Building the Kantorovich potential of three electrons on 10 sites of a face-centred cubic lattice

A finite lattice model has three electrons, at most one per site. With coordinates in units of 1/√2, the sites are A (1,0,0), B (0,1,0), C (0,2,1), D (2,2,1), E (3,3,1), F (0,1,2), G (2,1,2), H (1,2,2), J (0,3,2), K (1,3,3). The Coulomb pair energy 36/r is rounded to w = 36, 25, 21, 18, 16, 14, 12 at squared distances r² = 1, 2, 3, 4, 5, 7, 9. The mean occupations are ρ = A 0.25, B 0.2, C 0.25, D 0.25, E 0.25, F 0.4, G 0.35, H 0.35, J 0.3, K 0.4. A plan is a mixture of configurations (lists of occupied sites) with these means, and V is the least mean repulsion of any plan. No quantum state with these occupations has less.

The pair energies are
   B  C  D  E  F  G  H  J  K
A 36 21 21 14 21 21 18 14 12
B    36 21 14 25 18 21 18 14
C       25 16 36 21 36 36 21
D          36 21 36 36 21 21
E             14 21 21 16 18
F                25 36 25 21
G                   36 18 21
H                      36 36
J                         36

Given any potential u on the sites, call a configuration's repulsion minus its sum of u its net energy. If c is the lowest of the 120 net energies, averaging gives V ≥ c + Σ u_i ρ_i. Start from the potential of ρ less the one unit of charge nearest the site (its own first), rounded: u = A 34, B 36, C 49, D 46, E 32, F 44, G 42, H 61, J 43, K 38. The lowest is AEH, with c = 53 − 34 − 32 − 61 = −74, so V ≥ −74 + 129.2 = 55.2.

If every lowest configuration has at most k electrons in a set S, but ρ(S) > k, raising u on S by δ gains δ(ρ(S) − k), until a fuller configuration ties. Each step scans many sets for an S with a large gain. It lists the configurations that are lowest, then one that ties with them soonest and its present net energy.
1. S = CDFGHJK has ρ = 2.3 but gets 1 from AEH. AHJ has 2 there, at 68 − 34 − 61 − 43 = −70, so δ = 4. Now u = (34, 36, 53, 50, 32, 48, 46, 65, 47, 42), c = −78, V ≥ 60.4.
2. S = ABFG has ρ = 1.2 but gets at most 1 from AEH, AHJ, CDK, CGK, DFJ. BGJ has 2 there, at 54 − 36 − 46 − 47 = −75, so δ = 3. Now u = (37, 39, 53, 50, 32, 51, 49, 65, 47, 42), c = −81, V ≥ 61.
3. S = BFHK has ρ = 1.35 but gets 1 from AEH, AHJ, BGJ, CGK, DFJ. BEH has 2 there, at 56 − 39 − 32 − 65 = −80, so δ = 1. Now u = (37, 40, 53, 50, 32, 52, 49, 66, 47, 43), c = −82, V ≥ 61.35.
4. S = FGH has ρ = 1.1 but gets 1 from AEH, AHJ, BEH, BGJ, CGK, DFJ, DFK. AFH has 2 there, at 75 − 37 − 52 − 66 = −80, so δ = 2. Now u = (37, 40, 53, 50, 32, 54, 51, 68, 47, 43), c = −84, V ≥ 61.55.
5. S = ABCEFJK has ρ = 2.05 but gets at most 2 from AEH, AFH, AHJ, BEH, BGH, BGJ, CGK, DFJ, DFK, FGJ. AFK has 3 there, at 54 − 37 − 54 − 43 = −80, so δ = 4. Now u = (41, 44, 57, 50, 36, 58, 51, 68, 51, 47), c = −92, V ≥ 61.75.

The lowest configurations can now be mixed into ρ, and such a plan attains the bound:
probability | configuration | repulsion | sum of u
0.25 | CGK | 21 + 21 + 21 = 63 | 155
0.15 | BEH | 14 + 21 + 21 = 56 | 148
0.15 | DFJ | 21 + 21 + 25 = 67 | 159
0.1 | AEH | 14 + 18 + 21 = 53 | 145
0.1 | DFK | 21 + 21 + 21 = 63 | 155
0.05 | AFH | 21 + 18 + 36 = 75 | 167
0.05 | AFK | 21 + 12 + 21 = 54 | 146
0.05 | AHJ | 18 + 14 + 36 = 68 | 160
0.05 | BGJ | 18 + 18 + 18 = 54 | 146
0.05 | FGJ | 25 + 25 + 18 = 68 | 160
Hence V = 0.25·63 + 0.15·56 + 0.15·67 + 0.1·53 + 0.1·63 + 0.05·75 + 0.05·54 + 0.05·68 + 0.05·54 + 0.05·68 = 61.75, which is 37.42 below the mean field, Σ_{i<j} w_ij ρ_i ρ_j ≈ 99.17. Relative to that 37.42, the gap was 18% initially, 3.6% after step 1, 1.1% after step 3 and 0.53% after step 4.